Casimir bounds for Fe₁₂ as a strip of 10 edge-sharing triangles

All 12 sites are Fe³⁺ (s = 5/2). H = Σ J Sᵢ·Sⱼ over 21 bonds (model values, cm⁻¹):
J = 50 on 1–3, 2–4, 3–5, 4–6, 5–7, 6–8, 7–9, 8–10, 9–11, 10–12
J = 20 on 1–2, 2–3, 3–4, 4–5, 5–6, 6–7, 7–8, 8–9, 9–10, 10–11, 11–12
Bound E₀, the lowest of its 2.2×10⁹ energies, by splitting H into solvable pieces.

Bounds, including those in the coupled state's steps, are rounded outwards (lower ones down, upper ones up). Gaps, the slack and its shares come from the printed numbers.

If H is a sum of pieces, E₀ is at least the sum of their lowest eigenvalues. S(A) sums the spins on the sites A, so S(A)² = Σ s(s+1) + 2Σ Sᵢ·Sⱼ. Two such spins of sizes a and b, coupled to c (written a ⊗ b → c), have S(A)·S(B) = [c(c+1) − a(a+1) − b(b+1)]/2. Images are under (1 12)(2 11)(3 10)(4 9)(5 8)(6 7).

Minimizing each bond, E₀ ≥ −11×20×(5/2)×(5/2 + 1) − 10×50×(5/2)×(5/2 + 1) = −6300. That would need S₃·S(1,2,4,5) = −4×8.75 = −35, below its minimum −27.5.

A star is a site with some of its neighbours. A linear program shares the couplings among stars:
  20 S₂·S(1,3,4) ≥ −20×(5/2)×(15/2 + 1) = −425; likewise S₁₁·S(9,10,12)
  20 S₃·S(1,4,5) ≥ −20×(5/2)×(15/2 + 1) = −425; likewise S₁₀·S(8,9,12)
  20 S₆·S(4,5,8) ≥ −20×(5/2)×(15/2 + 1) = −425; likewise S₇·S(5,8,9)
  30 S₃·S(1,5) ≥ −30×(5/2)×(5 + 1) = −450; likewise S₁₀·S(8,12)
  30 S₄·S(2,6) ≥ −30×(5/2)×(5 + 1) = −450; likewise S₉·S(7,11)
  20 S₅·S(4,7) ≥ −20×(5/2)×(5 + 1) = −300; likewise S₈·S(6,9)
  10 S₆·S(7,8) ≥ −10×(5/2)×(5 + 1) = −150; likewise S₇·S(5,6)
Pairs in several pieces get their full J: 30 + 20 = 50 on 1–3, 2–4, 3–5, 4–6; 2×20 + 10 = 50 on 5–7; 2×10 = 20 on 6–7 (and pairs equivalent by symmetry). So E₀ ≥ −2×425 − 2×425 − 2×425 − 2×450 − 2×450 − 2×300 − 2×150 = −5250. No weights do better: ⟨Sᵢ·Sⱼ⟩ = −6.25 on 1–2, 2–3, 3–4, 3–5, 4–5, 4–6, 5–6, 6–7, 7–8, 7–9, 8–9, 8–10, 9–10, 10–11, 11–12; −8.75 on 1–3, 2–4, 5–7, 6–8, 9–11, 10–12 obeys all such inequalities at this energy. But it makes S(1,2,3)² = 26.25 + 2×(−2×6.25 − 8.75) = −16.25, below its minimum 0.75.

Adding triangles:
  10 S(1,2,3)² ≥ 10×(1/2)×(3/2) = 7.5; likewise S(10,11,12)²
  10 S(3,4,5)² ≥ 10×(1/2)×(3/2) = 7.5; likewise S(8,9,10)²
  50 S₄·S(2,6) ≥ −50×(5/2)×(5 + 1) = −750; likewise S₉·S(7,11)
  30 S₅·S(3,7) ≥ −30×(5/2)×(5 + 1) = −450; likewise S₈·S(6,10)
  5 S(5,6,7)² ≥ 5×(1/2)×(3/2) = 3.75; likewise S(6,7,8)²
  10 S₆·S(5,8) ≥ −10×(5/2)×(5 + 1) = −150; likewise S₇·S(5,8)
  30 S₁·S₃ ≥ −30×(5/2)×(5/2 + 1) = −262.5; likewise S₁₀·S₁₂
Pairs in several pieces get their full J: 30 + 20 = 50 on 1–3, 3–5; 2×10 = 20 on 5–6, 6–7; 30 + 2×10 = 50 on 5–7 (and pairs equivalent by symmetry). Subtract the squares' s(s+1) terms, 150×8.75 = 1312.5. So E₀ ≥ 2×7.5 + 2×7.5 − 2×750 − 2×450 + 2×3.75 − 2×150 − 2×262.5 − 1312.5 = −4500. Bicliques such as S(1,4)·S(2,3) gain nothing.

S(A)², S(B)² and S(A)·S(B) commute, so mixed pieces are solvable too, bonded or not:
  20 S₄·S(2,3,5,6) + 3.6 S(2,3,5,6)² is least at 5/2 ⊗ 6 → 7/2: 20×(−17.5) + 3.6×42 = −198.8 [2 images]
  11.2 S(5,8)·S(6,7) + 8.4 S(6,7)² is least at 5 ⊗ 4 → 1: 11.2×(−24) + 8.4×20 = −100.8
  20 S₂·S(1,3) + 25 S(1,3)² is least at 5/2 ⊗ 1 → 3/2: 20×(−3.5) + 25×2 = −20 [2 images]
  −7.2 S₂·S(3,5) + 4.5 S(3,5)² is least at 5/2 ⊗ 2 → 9/2: −7.2×5 + 4.5×6 = −9 [2 images]
  30 S₄·S(2,6) − 3.6 S(2,6)² is least at 5/2 ⊗ 5 → 5/2: 30×(−15) − 3.6×30 = −558 [2 images]
  33.8 S₅·S(3,7) ≥ −33.8×(5/2)×(5 + 1) = −507; likewise S₈·S(6,10)
  1.6 S₆·S(5,7) + 2.5 S(5,7)² is least at 5/2 ⊗ 1 → 3/2: 1.6×(−3.5) + 2.5×2 = −0.6 [2 images]
  −7.2 S₃·S₆ ≥ −7.2×(5/2)×(5/2) = −45; likewise S₇·S₁₀
Pairs in several pieces get their full J: 20 + 7.2 − 7.2 = 20 on 2–3; 30 + 20 = 50 on 2–4, 4–6; 7.2 − 7.2 = 0 on 2–5, 2–6, 3–6; 33.8 + 9 + 7.2 = 50 on 3–5; 11.2 + 7.2 + 1.6 = 20 on 5–6; 33.8 + 11.2 + 5 = 50 on 5–7; 16.8 + 2×1.6 = 20 on 6–7 (and pairs equivalent by symmetry). Subtract the squares' s(s+1) terms, 159.2×8.75 = 1393. So E₀ ≥ −2×198.8 − 100.8 − 2×20 − 2×9 − 2×558 − 2×507 − 2×0.6 − 2×45 − 1393 = −4170.6.

Any state's mean energy bounds E₀ from above. A collinear state with 2, 3, 6, 7, 10, 11 down frustrates 2–3, 4–5, 6–7, 8–9, 10–11 and gives −10×312.5 − 6×125 + 5×125 = −3250. In a coupled state Sᵢ acts as gᵢS(A) (projection theorem), with g = 1 at first. Joining A to B adds the energy K times the product S(A)·S(B), where K = Σ J gᵢgⱼ over the bonds between them:
  Align S(1,5) to 5: g = 1/2.
  Align S(2,6) to 5: g = 1/2.
  Align S(7,11) to 5: g = 1/2.
  S(7,11) with S₉, 5 ⊗ 5/2 → 5/2: product (8.75 − 30 − 8.75)/2 = −15, K = 2×50×(1/2) = 50, energy −750; g scales by (30 − 15)/8.75 = 12/7 and −5/7.
  S(2,6) with S₄, 5 ⊗ 5/2 → 5/2: product (8.75 − 30 − 8.75)/2 = −15, K = 2×50×(1/2) = 50, energy −750; g scales by (30 − 15)/8.75 = 12/7 and −5/7.
  S(2,4,6) with S₁₀, 5/2 ⊗ 5/2 → 5: product (30 − 8.75 − 8.75)/2 = 6.25, K = 0, energy 0; g scales by 1/2 and 1/2.
  S(2,4,6,10) with S₈, 5 ⊗ 5/2 → 5/2: product (8.75 − 30 − 8.75)/2 = −15, K = 50×(3/7) + 50×(1/2) = 325/7, energy −4875/7; g scales by (30 − 15)/8.75 = 12/7 and −5/7.
  S(1,5) with S₃, 5 ⊗ 5/2 → 5/2: product (8.75 − 30 − 8.75)/2 = −15, K = 2×50×(1/2) = 50, energy −750; g scales by (30 − 15)/8.75 = 12/7 and −5/7.
  S(1,3,5) with S₁₂, 5/2 ⊗ 5/2 → 5: product (30 − 8.75 − 8.75)/2 = 6.25, K = 0, energy 0; g scales by 1/2 and 1/2.
  S(2,4,6,8,10) with S(7,9,11), 5/2 ⊗ 5/2 → 5: product (30 − 8.75 − 8.75)/2 = 6.25, K = 20×(36/49)×(6/7) + 2×20×(−5/7)×(6/7) + 20×(−5/7)×(−5/7) + 20×(6/7)×(6/7) = 4460/343, energy 27875/343; g scales by 1/2 and 1/2.
  S(1,3,5,12) with S(2,4,6…11), 5 ⊗ 5 → 0: product (0 − 30 − 30)/2 = −30, K = 9405/343, energy < −822.59.
So E₀ ≤ −3×750 − 4875/7 + 27875/343 − 822.59 < −3687.7, with S = 0.

method | certified E₀ | relative gap to −3831.6
21 bonds | ≥ −6300.0 | 64%
+ 98 stars | ≥ −5250.0 | 37%
+ 10 triangles | ≥ −4500.0 | 17%
+ 9 bicliques | ≥ −4500.0 | 17%
15 pieces as above | ≥ −4170.6 | 8.8%
best mixed pieces found on pairs, ≤ 6 connected sites, stars or bicliques (0.5 s) | ≥ −4087.2 | 6.7%
SDP, ⟨O†O⟩ ≥ 0 for O linear in the spins (36 moments, <0.1 s) | ≥ −4559.8 | 19%
SDP, O quadratic (1167 moments, 2 s) | ≥ −3849.8 | 0.47%
collinear | ≤ −3250.0 | 15%
coupled | ≤ −3687.7 | 3.8%
matrix-product state (80 multiplets kept, S = 0, 3 s) | ≤ −3831.6 | 0

Uncertified ⟨Sᵢ·Sⱼ⟩, averaged over images, in the matrix-product state (coupled state in brackets): −6.21 (−5.58) on 1–2, −7.43 (−6.96) on 1–3, 4.74 (4.26) on 2–3, −7.74 (−7.50) on 2–4, −4.41 (−3.55) on 3–4, −6.98 (−7.50) on 3–5, 3.47 (3.56) on 4–5, −6.94 (−7.50) on 4–6, −4.42 (−4.27) on 5–6, −7.25 (−5.97) on 5–7, 3.83 (3.94) on 6–7. The last split's slack, −3831.6 + 4170.6 = 339, divides among its pieces by how far their means in that state (from unrounded correlations) exceed their minima:
piece | mean | minimum | share with images
20 S₂·S(1,3) + 25 S(1,3)² | 36.5 | −20 | 33%
33.8 S₅·S(3,7) | −481 | −507 | 15%
11.2 S(5,8)·S(6,7) + 8.4 S(6,7)² | −50 | −100.8 | 15%
−7.2 S₂·S(3,5) + 4.5 S(3,5)² | 8.5 | −9 | 10%
20 S₄·S(2,3,5,6) + 3.6 S(2,3,5,6)² | −185 | −198.8 | 8%
30 S₄·S(2,6) − 3.6 S(2,6)² | −546 | −558 | 7%
−7.2 S₃·S₆ | −34 | −45 | 6%
1.6 S₆·S(5,7) + 2.5 S(5,7)² | 6.5 | −0.6 | 4%
Rounding makes the shares total 98%.